A particle in a convex octagon

The vertices are A(0, 0), B(8, 0), C(9, 1), D(9, 7), E(8, 8), F(3, 8), G(2, 7) and H(0, 1). Bound the lowest eigenvalue λ of the continuum −∇² with hard walls.

Bounds are rounded outwards (lower ones down, upper ones up), and mean energies are rounded up. Gaps and errors come from the printed bounds.

Each side has a linear function d that vanishes on it, and a point's distance from it is d/|∇d|.

side | function | length | value at (5, 4) | length/distance
AB | d₁ = y | 8 | 4 | 2
BC | d₂ = y + 8 − x | √2 | 7 | 2/7
CD | d₃ = 9 − x | 6 | 4 | 3/2
DE | d₄ = 16 − x − y | √2 | 7 | 2/7
EF | d₅ = 8 − y | 5 | 4 | 5/4
FG | d₆ = x + 5 − y | √2 | 6 | 1/3
GH | d₇ = 3x + 1 − y | 2√10 | 12 | 5/3
HA | d₈ = x | 1 | 5 | 1/5

The area is S = 62.5, the perimeter P = 30.567, and the last column adds up to Q = 7.5214. As d₁ + 3d₃ + d₇ = 28, the inradius is R ≤ 28/(1 + 3 + √10) ≤ 3.910. With j = 2.4048255… the first zero of J₀, the classical inequalities for convex regions give:

name | inequality | bound
Hersch | λ ≥ (π/2R)² | 0.1613
Makai | λ ≥ (πP/4S)² | 0.1475
Faber–Krahn | λ ≥ πj²/S | 0.2906
Pólya–Szegő | λ ≤ j²Q/2S | 0.3480
Pólya | λ ≤ (πP/2S)² | 0.5902

Next, |∇ψ|² = (∂yψ)² + (∂xψ)². The longest chords in these directions are 8×(0, 1) (between F and (3, 0)) and 9×(1, 0) (between H and C). On a chord t×v, the squared derivative along v costs at least π²/t², so λ ≥ π²(1/64 + 1/81) ≥ 0.2760.

Barta's bound is the infimum of −∇²φ/φ for a positive φ. With φ = d₁ d₃ d₅^0.8 d₆^0.1 d₇^0.7 d₈^0.3 that ratio is

0.16/d₅² + 0.18/d₆² + 2.1/d₇² + 0.21/d₈² + 1.6/(d₁d₅) + 0.2/(d₁d₆) + 1.4/(d₁d₇) + 0.2/(d₃d₆) + 4.2/(d₃d₇) + 0.6/(d₃d₈) − 0.16/(d₅d₆) − 1.12/(d₅d₇) − 0.56/(d₆d₇) − 0.06/(d₆d₈) − 1.26/(d₇d₈).

Exact Bernstein coefficients on 11 triangles show it to be at least 0.239. At (4.9, 4.1), where d = (4.1, 7.2, 4.1, 7, 3.9, 5.8, 11.6, 4.9), it is 0.2403. This bound is below Faber–Krahn's.

Crouzeix–Raviart elements prove λ₂ ≥ 0.736, so Temple's bound is mean − variance/(0.736 − mean). The trial states are d₁d₂d₃d₄d₅d₆d₇d₈ times a polynomial. The mean energy and variance below belong to the polynomial that is best for Temple, and Rayleigh's upper bound has its own.

degree | terms | mean | variance | Temple | Rayleigh | gap/Rayleigh | time
0 | 1 | 0.3807 | 0.0725 | 0.1766 | 0.3807 | 54% | 7 ms
1 | 3 | 0.3631 | 0.05635 | 0.2119 | 0.3505 | 40% | 8 ms
2 | 6 | 0.3459 | 0.0466 | 0.2264 | 0.3277 | 31% | 9 ms
4 | 15 | 0.3409 | 0.0358 | 0.2502 | 0.3185 | 21% | 20 ms
6 | 28 | 0.3354 | 0.02666 | 0.2688 | 0.3161 | 15% | 30 ms
8 | 45 | 0.33592 | 0.02235 | 0.2800 | 0.31532 | 11% | 40 ms

Lehmann–Goerisch with 976 quintic finite-element functions gives 0.3147927 ≤ λ ≤ 0.3147932. Measured from the latter, Temple's error at degree 8 is about 66 times Rayleigh's. At H, with 161.6°, ψ grows as r^1.11, but these polynomials as r².